Four particles with a Gaussian well in two dimensions: the lowest level of each permutation symmetry

Four particles of equal mass move in the two-dimensional continuum at zero total momentum, with H = Σpᵢ²/2m + Σv(rᵢⱼ) over 6 pairs and v(r) = −20 exp(−r²). Units are ħ = m = 1. Functions of their positions are sorted by Young diagrams, from the symmetric [4] to the antisymmetric [1,1,1,1]. Bound the bottom E of the spectrum for each diagram. Which orderings follow?

Bounds and ranges are rounded outwards (lower ends down, upper ends up). Gaps come from the printed numbers.

Pairs. At zero total momentum H is the sum over pairs of ap² + v with a = 2/4 (Hall–Post), so an even pair is above that operator's lowest even level, and an odd pair above its lowest odd one (0 if there is none). These are at least −14.19 and −8.94. On average, even pairs outnumber odd ones by the diagram's content, Σ(column − row).
Stars. H is also half the sum, over each choice of a central particle, of the others moving independently around it in ap² + v with a = 1/3 (Lévy-Leblond). They must fill its levels as if each column of the diagram were one kind of fermion. Let Fₙ be the sum of the lowest n states; labels such as 1p count the levels within a partial wave. A column of length n then contributes [(4 − n)Fₙ + nFₙ₋₁]/2. The lowest states are at or above −15.18 (1s) and −10.72 (1p ×2).
diagram | content | even, odd pairs | pairs: E ≥
[4] | 6 | 6, 0 | −85.14
[3,1] | 2 | 4, 2 | −74.64
[2,2] | 0 | 3, 3 | −69.39
[2,1,1] | −2 | 2, 4 | −64.14
[1,1,1,1] | −6 | 0, 6 | −53.64
Stars beat pairs for none of these; for [1,1,1,1] they give 2 F₃ ≥ −73.24.

Upper bounds come from one determinant for each column, a product that has exactly that symmetry because the columns fill nested sets of oscillator orbitals, the lowest being exp(−r²/2s), filled in the order x, y, xx, xy, …. With Q quanta, their internal kinetic energy is (Q + 3)/2s, and their potential energy is a sum of Talmi integrals Iₖ, the means of v in the densities r²ᵏ exp(−r²/2s). As v is concave in r², any tangent α + λr² lies above it, and that solvable problem bounds E from the same side (envelope theory). The gap to the best lower bound is relative to the size of the lower bound.
diagram | Q | ⟨V⟩ | s | E ≤ | envelope: E ≤ | gap
[4] | 0 | 6I₀ | 0.0939 | −85.05 | −83.59 | 0.11%
[3,1] | 1 | 4I₀ + 2I₁ | 0.0989 | −74.44 | −72.17 | 0.27%
[2,2] | 2 | (11/4)I₀ + (5/2)I₁ + (3/4)I₂ | 0.104 | −64.26 | −61.13 | 7.4%
[2,1,1] | 2 | 2I₀ + 4I₁ | 0.102 | −63.89 | −61.13 | 0.39%
[1,1,1,1] | 4 | (25/4)I₁ − (5/2)I₂ + (9/4)I₃ | 0.115 | −44.97 | −40.25 | 16%

What follows. The bounds order 10 of the 10 pairs of diagrams, through chains of these steps: [4] is below [3,1]; [3,1] is below [2,2]; [2,2] is below [2,1,1]; [2,1,1] is below [1,1,1,1]. The step from [4] to [3,1] costs between 10.41 and 10.70.